Is there a gap in a qutrit chain with the moves 01 ↔ 10, 02 ↔ 11 and 12 ↔ 21?

Each site of an infinite chain has the states |0⟩, |1⟩, |2⟩, and H = Σhᵢ, where hᵢ acts on 2 consecutive sites as P₁ + P₂ + P₃ + 2P₄, with orthogonal projectors on
P₁: 2|01⟩ − |10⟩
P₂: |02⟩ − 3|11⟩
P₃: 2|12⟩ − |21⟩
P₄: the span of |20⟩, |22⟩
Bound Δ, the infimum of the positive spectrum over all finite defects and domain walls between zero-energy states.

All bounds are rounded outwards (lower ones down, upper ones up). The percentage width comes from the printed bounds, as does the percentage after “at least”, which is rounded down.

The moves conserve the count N(1) + 2N(2). Up to period 3, the repeating pattern on which no term acts is 0.

Upper bounds. H maps a finite defect in such patterns only to other shapes and positions of it, and any positive level among these is at least Δ (z is the Bloch phase per step, tried at ±1). A search of hundreds of defects for low levels gave this example:
- …000 1 000… only hops, in steps of 1. On it 5H = 5 − 2z − 2z⁻¹. At z = 1 this is 1/5.

On 3 sites, h₁+h₂ splits the strings on which it acts into connected classes:
001 010 100: [[4,−2,0], [−2,5,−2], [0,−2,1]]/5, eigenvalues 0, 3/5, 7/5
002 011 020 101 110: [[1,−3,0,0,0], [−3,17,0,−4,0], [0,0,21,0,−3], [0,−4,0,10,−4], [0,0,−3,−4,11]]/10, characteristic polynomial 1250x⁵ − 7500x⁴ + 15925x³ − 13950x² + 4257x − 144, eigenvalues 0.0385, 0.553, 1.27, 1.94, …
012 021 102 111: [[16,−4,−4,0], [−4,3,0,−3], [−4,0,3,−3], [0,−3,−3,18]]/10, eigenvalues 0, 3/10, 17/10, 2
022 112 121 202 211: [[21,−3,0,0,0], [−3,17,−4,0,0], [0,−4,10,0,−4], [0,0,0,21,−3], [0,0,−4,−3,11]]/10, characteristic polynomial 1250x⁵ − 10000x⁴ + 30675x³ − 44550x² + 30042x − 7263, eigenvalues 0.538, 1.23, 1.74, 2.19, …
120 201 210: [[14,0,−2], [0,14,−2], [−2,−2,2]]/5, characteristic polynomial (5x − 14)(5x² − 16x + 4), eigenvalues (8 − 2√11)/5, 14/5, (8 + 2√11)/5
122 212 221: [[14,−2,0], [−2,5,−2], [0,−2,11]]/5, characteristic polynomial 25x³ − 150x² + 271x − 134, eigenvalues 0.805, 2.30, 2.90
200: 2
220 (and 1 more with this spectrum): 4

A short certificate, checked exactly, is M = 0.42{h₁,h₂} + 0.39{h₂,h₃} + 0.19{h₃,h₄} + 0.55{h₁,h₃} + 0.45{h₂,h₄} + {h₁,h₄} + ΣᵢΣ_P aᵢ(P) g(P) Pᵢ ≥ 0, where h = Σg(P) P:
projector | g | a₁, a₂, a₃, a₄ | g − Σa
P₁ | 1 | 0.11, 0.4, 0.28, 0.06 | 0.15
P₂ | 1 | 0.2, 0.15, 0.35, 0.15 | 0.15
P₃ | 1 | 0.33, 0.24, 0.2, 0.08 | 0.15
P₄ | 2 | 0.41, 0.9, 0.45, 0.09 | 0.15
The anticommutators have total weight 1 at each distance up to 3, as in H², and farther terms commute and have products ≥ 0. So the translates of M add up to at most H² − 0.15H, and Δ ≥ 0.15.

Lower bounds. Let εₘ be the least nonzero level of m consecutive terms with open ends. Terms more than 1 apart commute, so their products are ≥ 0, and ‖h‖ ≤ 2. Squaring the block and adding its translates, as Knabe did, then gives Δ ≥ (mεₘ − 2)/(m − 1), which no length below makes positive. More flexibly, a semidefinite program makes Σᵢⱼhᵢhⱼ/(m − |i − j|) − γΣhᵢ/m + Y⊗1 − 1⊗Y ≥ 0 on the block, where Y acts on the excited states of m − 1 terms, within each class of strings that they connect. Over all translates Y cancels and only distant products are missing, so H² ≥ γH and Δ ≥ γ.
m | largest matrix | εₘ ≥ | in the class of | unknowns in Y | γ | seconds
2 | 5 | 0.0384 | 002 | 5 | fails (≈ −0.77) | 0.02
3 | 12 | 0.0279 | 0012 | 54 | 0.199999 | 0.08
4 | 30 | 0.0377 | 00012 | – | not run | 0.01
5 | 76 | 0.0409 | 000012 | – | not run | 0.04
6 | 196 | 0.0418 | 0000012 | – | not run | 0.3

What mattered at m = 3. Each version of that inequality is limited by a worst block state (uncertified), whose products at distance 0, 1, … add up to about the best γ, in units of its energy. With Y = 0 it has 2, 52, 46% of its energy on successive terms, whereas Y forces equal shares.
version | % of its energy in the leading parts of h | products by distance | γ
Y = 0 | P₁: 57, P₂: 43, the rest: <1 | 1.001, −1.452, 0.053 | none
no products beyond distance 1 | P₁: 29, P₂: 27, P₃: 22, P₄: 22 | 1.216, −1.420 | none
full | P₁: 100 | 1.000, −0.800, ≈0 | 0.199999

So 0.199999 ≤ Δ ≤ 1/5, a width of under 0.001% of the upper bound. The level ε₆ ≤ 0.0419, with ≈0, ≈0, <1, 4, 52, 44% of its energy on successive terms, lies at least 79% below Δ: the ends put it inside the bulk gap.